Is there a gap in a four-state chain with the moves 01 ↔ 20 and 12 ↔ 21 ↔ 30?

Each site of an infinite chain has the states |0⟩, |1⟩, |2⟩, |3⟩, and H = Σhᵢ, where hᵢ acts on 2 consecutive sites as P₁ + P₂ + 2P₃, with orthogonal projectors on
P₁: 2|01⟩ − |20⟩
P₂: |12⟩ − 3|21⟩ + 2|30⟩
P₃: |31⟩
Bound Δ, the infimum of the positive spectrum over all finite defects and domain walls between zero-energy states.

All bounds are rounded outwards (lower ones down, upper ones up). The percentage width comes from the printed bounds, as does the percentage after “at least”, which is rounded down.

The moves conserve the count N(1) + N(2) + 2N(3). Up to period 3, the repeating patterns on which no term acts are 0, 1, 2, 3, 23, 223 and 233.

Upper bounds. H maps a finite defect in such patterns only to other shapes and positions of it, and any positive level among these is at least Δ (z is the Bloch phase per step, tried at ±1). A search of hundreds of defects for low levels gave these examples:
- …333 111… cannot move. On it H = 2.
- …000 1 000… and …000 2 000… form a closed class, which stays in place. On it 5H = [[4,−2], [−2,1]]. Here there is 1 zero mode, and the next level is 1.
- …222 0 111… only hops, in steps of 1. On it 5H = 5 − 2z − 2z⁻¹. At z = 1 this is 1/5.
- …111 2 111… reaches more than 1000 shapes. Keeping 3, 10, 40, 200, 1000 of them, always adding the narrowest neighbour (widths up to 3, 10, 40, 200, 1000), and minimizing ⟨H²⟩/⟨H⟩, which ignores zero modes, gives Δ ≤ 0.195, 0.15807, 0.157837, 0.157837, 0.157837, the last at z = 1.

On 3 sites, h₁+h₂ splits the strings on which it acts into connected classes. Those with the lowest nonzero levels are:
001 020 (and 2 more with this spectrum): [[4,−2], [−2,1]]/5, eigenvalues 0, 1
011 201 220: [[4,−2,0], [−2,5,−2], [0,−2,1]]/5, eigenvalues 0, 3/5, 7/5
012 021 030 202: [[61,−15,10,−28], [−15,45,−30,0], [10,−30,20,0], [−28,0,0,14]]/70, characteristic polynomial x²(35x² − 70x + 33), eigenvalues 0 (×2), (35 − √70)/35, (35 + √70)/35
101 120 210 300: [[56,−28,0,0], [−28,19,−15,10], [0,−15,45,−30], [0,10,−30,20]]/70, characteristic polynomial x²(70x² − 140x + 69), eigenvalues 0 (×2), (70 − √70)/70, (70 + √70)/70
112 121 130 211 301 320: [[5,−15,10,0,0,0], [−15,50,−30,−15,10,0], [10,−30,20,0,0,0], [0,−15,0,45,−30,0], [0,10,0,−30,76,−28], [0,0,0,0,−28,14]]/70, characteristic polynomial x³(x − 1)(980x² − 1960x + 711), eigenvalues 0 (×3), (70 − √1345)/70, 1, (70 + √1345)/70
122 212 221 230 302: [[1,−3,0,0,2], [−3,10,−3,2,−6], [0,−3,9,−6,0], [0,2,−6,4,0], [2,−6,0,0,4]]/14, eigenvalues 0 (×3), 11/14, 17/14
312 321 330: [[29,−3,2], [−3,9,−6], [2,−6,4]]/14, characteristic polynomial x(7x² − 21x + 13), eigenvalues 0, (21 − √77)/14, (21 + √77)/14

A short certificate, checked exactly, is M = {h₁,h₂} + ΣᵢΣ_P aᵢ(P) g(P) Pᵢ ≥ 0, where h = Σg(P) P:
projector | g | a₁, a₂ | g − Σa
P₁ | 1 | 0.3, 0.55 | 0.15
P₂ | 1 | 0.6, 0.25 | 0.15
P₃ | 2 | 1.2, 0.65 | 0.15
The anticommutators have total weight 1 at distance 1, as in H², and farther terms commute and have products ≥ 0. So the translates of M add up to at most H² − 0.15H, and Δ ≥ 0.15.

Lower bounds. Let εₘ be the least nonzero level of m consecutive terms with open ends. Terms more than 1 apart commute, so their products are ≥ 0, and ‖h‖ ≤ 2. Squaring the block and adding its translates, as Knabe did, then gives Δ ≥ (mεₘ − 2)/(m − 1), which no length below makes positive. More flexibly, a semidefinite program makes Σᵢⱼhᵢhⱼ/(m − |i − j|) − γΣhᵢ/m + Y⊗1 − 1⊗Y ≥ 0 on the block, where Y acts on the excited states of m − 1 terms, within each class of strings that they connect. Over all translates Y cancels and only distant products are missing, so H² ≥ γH and Δ ≥ γ.
m | largest matrix | εₘ ≥ | in the class of | unknowns in Y | γ | seconds
2 | 6 | 0.4760 | 112 | 3 | 0.157836 | 0.06
3 | 15 | 0.3199 | 1112 | – | not run | 0.04
4 | 35 | 0.2533 | 11112 | – | not run | 0.1
5 | 84 | 0.2192 | 111112 | – | not run | 0.4

What mattered at m = 2. Each version of that inequality is limited by a worst block state (uncertified), whose products at distance 0, 1, … add up to about the best γ, in units of its energy.
version | % of its energy in the leading parts of h | products by distance | γ
Y = 0 | P₂: 58, P₁: 42 | 1.000, −1.048 | none
full | P₁: 61, P₂: 39 | 1.000, −0.842 | 0.157836

So 0.157836 ≤ Δ ≤ 0.157837, a width of under 0.001% of the upper bound. The level ε₅ exceeds Δ by at least 38%.